A particle in a convex octagon

The vertices are A(0, 0), B(3, 0), C(5, 1), D(6, 2), E(8, 6), F(5, 6), G(3, 5) and H(0, 1). Bound the lowest eigenvalue λ of the continuum −∇² with hard walls.

Bounds are rounded outwards (lower ones down, upper ones up), and mean energies are rounded up. Gaps and errors come from the printed bounds.

Each side has a linear function d that vanishes on it, and a point's distance from it is d/|∇d|.

side | function | length | value at (4, 3) | length/distance
AB | d₁ = y | 3 | 3 | 1
BC | d₂ = 2y + 3 − x | √5 | 5 | 1
CD | d₃ = y + 4 − x | √2 | 3 | 2/3
DE | d₄ = y + 10 − 2x | 2√5 | 5 | 2
EF | d₅ = 6 − y | 3 | 3 | 1
FG | d₆ = x + 7 − 2y | √5 | 5 | 1
GH | d₇ = 4x + 3 − 3y | 5 | 10 | 5/2
HA | d₈ = x | 1 | 4 | 1/4

The area is S = 27.5, the perimeter P = 22.3585, and the last column adds up to Q = 9.4167. As 2d₃ + d₄ + d₇ = 21, the inradius is R ≤ 21/(2√2 + √5 + 5) ≤ 2.087. With j = 2.4048255… the first zero of J₀, the classical inequalities for convex regions give:

name | inequality | bound
Hersch | λ ≥ (π/2R)² | 0.5664
Makai | λ ≥ (πP/4S)² | 0.4077
Faber–Krahn | λ ≥ πj²/S | 0.6606
Pólya–Szegő | λ ≤ j²Q/2S | 0.9902
Pólya | λ ≤ (πP/2S)² | 1.632

Next, |∇ψ|² = (1/3)(∂yψ)² + (1/7)(∂xψ + 2∂yψ)² + (2/21)(3∂xψ − ∂yψ)². The longest chords in these directions are 5×(0, 1) (between G and B), 3×(1, 2) (between F and (2, 0)) and (7/5)×(3, −1) (between D and (9/5, 17/5)). On a chord t×v, the squared derivative along v costs at least π²/t², so λ ≥ π²(1/75 + 1/63 + 50/1029) ≥ 0.7678.

Barta's bound is the infimum of −∇²φ/φ for a positive φ. With φ = d₁^0.8 d₂^0.1 d₃^0.2 d₄^0.8 d₅^0.7 d₆^0.3 d₇^0.6 d₈^0.5 that ratio is

0.16/d₁² + 0.45/d₂² + 0.32/d₃² + 0.8/d₄² + 0.21/d₅² + 1.05/d₆² + 6/d₇² + 0.25/d₈² − 0.32/(d₁d₂) − 0.32/(d₁d₃) − 1.28/(d₁d₄) + 1.12/(d₁d₅) + 0.96/(d₁d₆) + 2.88/(d₁d₇) − 0.12/(d₂d₃) − 0.64/(d₂d₄) + 0.28/(d₂d₅) + 0.3/(d₂d₆) + 1.2/(d₂d₇) + 0.1/(d₂d₈) − 0.96/(d₃d₄) + 0.28/(d₃d₅) + 0.36/(d₃d₆) + 1.68/(d₃d₇) + 0.2/(d₃d₈) + 1.12/(d₄d₅) + 1.92/(d₄d₆) + 10.56/(d₄d₇) + 1.6/(d₄d₈) − 0.84/(d₅d₆) − 2.52/(d₅d₇) − 3.6/(d₆d₇) − 0.3/(d₆d₈) − 2.4/(d₇d₈).

Exact Bernstein coefficients on 14 triangles show it to be at least 0.625. At (3.8, 2.5), where d = (2.5, 4.2, 2.7, 4.9, 3.5, 5.8, 10.7, 3.8), it is 0.6271. This bound is below Faber–Krahn's.

Crouzeix–Raviart elements prove λ₂ ≥ 1.52, so Temple's bound is mean − variance/(1.52 − mean). The trial states are d₁d₂d₃d₄d₅d₆d₇d₈ times a polynomial. The mean energy and variance below belong to the polynomial that is best for Temple, and Rayleigh's upper bound has its own.

degree | terms | mean | variance | Temple | Rayleigh | gap/Rayleigh | time
0 | 1 | 1.075 | 1.16 | no bound | 1.075 | – | 6 ms
1 | 3 | 1.063 | 1.02 | no bound | 1.053 | – | 8 ms
2 | 6 | 0.9591 | 0.809 | no bound | 0.9263 | – | 10 ms
4 | 15 | 0.9465 | 0.651 | no bound | 0.8893 | – | 20 ms
6 | 28 | 0.9334 | 0.557 | no bound | 0.8763 | – | 30 ms
8 | 45 | 0.9239 | 0.4776 | 0.1226 | 0.8711 | 86% | 50 ms

Lehmann–Goerisch with 1156 quintic finite-element functions gives 0.8667331 ≤ λ ≤ 0.8667339. Measured from the latter, Temple's error at degree 8 is about 170 times Rayleigh's. At D, with 161.6°, ψ grows as r^1.11, but these polynomials as r².